Two-mode Rabi model with a Stark term: which of two sectors lies lower

A doublet (σz = ±1, σ₊ = σ₋† = |↑⟩⟨↓|) couples to untruncated oscillators a and b. In units of a's quantum,
H = a†a + 1.5b†b + 0.5σz − 0.1σz a†a + 0.4(ab + a†b†)(σ₊ + σ₋).
E₁ is the lowest energy among the states that H connects to |0,0,↑⟩ (no quanta in a, none in b), and E₂ the same for |1,0,↓⟩. Enclose E₂ − E₁.

Bounds are rounded outwards (lower ones down, upper ones up), and pivots are rounded down. Gaps come from the printed numbers.

First sector. abσ₋ annihilates |0,0,↑⟩, and a†b†σ₋ and a†b†σ₊ alternately generate |0,0,↑⟩, |1,1,↓⟩, |2,2,↑⟩, |3,3,↓⟩, |4,4,↑⟩, …. In this chain d(n) = ⟨n|H|n⟩ and β(n) = ⟨n−1|H|n⟩², counting sites from 0.
|2j,2j,↑⟩: d(2j) = 2j + 1.5(2j) + 0.5 − 0.1(2j) = 4.8j + 0.5, β(2j) = 0.16(2j)².
|2j+1,2j+1,↓⟩: d(2j+1) = (2j+1) + 1.5(2j+1) − 0.5 + 0.1(2j+1) = 5.2j + 2.1, β(2j+1) = 0.16(2j+1)².
Thus d = 0.5, 2.1, 5.3, 7.3, 10.1, 12.5, 14.9, 17.7, … and β = 0, 0.16, 0.64, 1.44, 2.56, 4, 5.76, 7.84, ….

Second sector. abσ₊ annihilates |1,0,↓⟩, and a†b†σ₊ and a†b†σ₋ alternately generate |1,0,↓⟩, |2,1,↑⟩, |3,2,↓⟩, |4,3,↑⟩, |5,4,↓⟩, ….
|2j+1,2j,↓⟩: d(2j) = (2j+1) + 1.5(2j) − 0.5 + 0.1(2j+1) = 5.2j + 0.6, β(2j) = 0.16(2j+1)(2j).
|2j+2,2j+1,↑⟩: d(2j+1) = (2j+2) + 1.5(2j+1) + 0.5 − 0.1(2j+2) = 4.8j + 3.8, β(2j+1) = 0.16(2j+2)(2j+1).
Thus d = 0.6, 3.8, 5.8, 8.6, 11, 13.4, 16.2, 18.2, … and β = 0, 0.32, 0.96, 1.92, 3.2, 4.8, 6.72, 8.96, ….

In the first sector, ψ = (20, −5, 1) has Σψ² = 426 and Σdψ² = 200 + 52.5 + 5.3 = 257.8, and the links subtract 2(100√0.16 + 5√0.64) ≥ 88, so ⟨H⟩ ≤ (257.8 − 88)/426 ≤ 0.399. For any weight q > 0, a link can lower the energy by at most qψ(n)² + (β/q)ψ(n−1)², by a completed square. So H ≥ diag R, with R(n) = d(n) − q(n) − β(n+1)/q(n+1) and q(0) = 0. In the second sector, q(2j) = 1.6(2j+1) and q(2j+1) = 1.6(2j+2) give, for n ≥ 1,
R(2j) = 5.2j + 0.6 − 1.6(2j+1) − 0.1(2j+1) = 1.8j − 1.1,
R(2j+1) = 4.8j + 3.8 − 1.6(2j+2) − 0.1(2j+2) = 1.4j + 0.4.
Beyond site 3, R(n) ≥ R(4) = 2.5 ≥ x = 0.496, so there the pivots of H − x, eliminated inwards by p(n) = d(n) − x − β(n+1)/p(n+1), are at least q(n). From q(4) = 8, rounding down:
p(3): 8.104 − 3.2/8 → 7.704
p(2): 5.304 − 1.92/7.704 → 5.054
p(1): 3.304 − 0.96/5.054 → 3.114
p(0): 0.104 − 0.32/3.114 → 0.001
All are positive, so E₂ ≥ 0.496 > 0.399 ≥ E₁.

Conversely, for E₂, ψ = (50, −9, 2) has Σψ² = 2585 and Σdψ² = 1500 + 307.8 + 23.2 = 1831, and the links subtract 2(450√0.32 + 18√0.96) ≥ 544.3, so ⟨H⟩ ≤ (1831 − 544.3)/2585 ≤ 0.498. For E₁, q(2j) = 2(2j) and q(2j+1) = 2(2j+1) give
R(2j) = 4.8j + 0.5 − 2(2j) − 0.08(2j+1) = 0.64j + 0.42,
R(2j+1) = 5.2j + 2.1 − 2(2j+1) − 0.08(2j+2) = 1.04j − 0.06.
Beyond site 3, R(n) ≥ R(4) = 1.7 ≥ x = 0.396, and from q(4) = 8:
p(3): 6.904 − 2.56/8 → 6.584
p(2): 4.904 − 1.44/6.584 → 4.685
p(1): 1.704 − 0.64/4.685 → 1.567
p(0): 0.104 − 0.16/1.567 → 0.001
Hence 0.097 ≤ E₂ − E₁ ≤ 0.498 − 0.396 = 0.102.

With more digits, and the two gaps' sum relative to the splitting of about 0.0994:
last site kept | E₁ | E₂ | both gaps/splitting | decided | time
1 | [0.3963, 0.4056] | [0.4968, 0.5030] | 0.16 | yes | 6 ms
2 | [0.39776, 0.39818] | [0.49713, 0.49749] | 0.0078 | yes | 6 ms
3 | [0.397799, 0.397818] | [0.497199, 0.497215] | 3.5e-4 | yes | 7 ms
4 | [0.39780204, 0.39780271] | [0.49720287, 0.49720346] | 1.3e-5 | yes | 7 ms
So 0.0994001 ≤ E₂ − E₁ ≤ 0.0994015 from the last row, against 0.1 without the coupling. The last row's upper states have ⟨a†a⟩ ≈ 0.0649, ⟨b†b⟩ ≈ 0.0649 and ⟨σz⟩ ≈ 0.878, against ⟨a†a⟩ ≈ 1.03, ⟨b†b⟩ ≈ 0.0344 and ⟨σz⟩ ≈ −0.936 (uncertified).

With the couplings scaled by λ:
λ | E₂ − E₁
0.25 | [0.0999, 0.1000]
0.5 | [0.0999, 0.1000]
0.75 | [0.0998, 0.0999]
1 | [0.0994, 0.0995]
1.25 | [0.0984, 0.0985]
1.5 | [0.0966, 0.0967]
2 | [0.0877, 0.0878]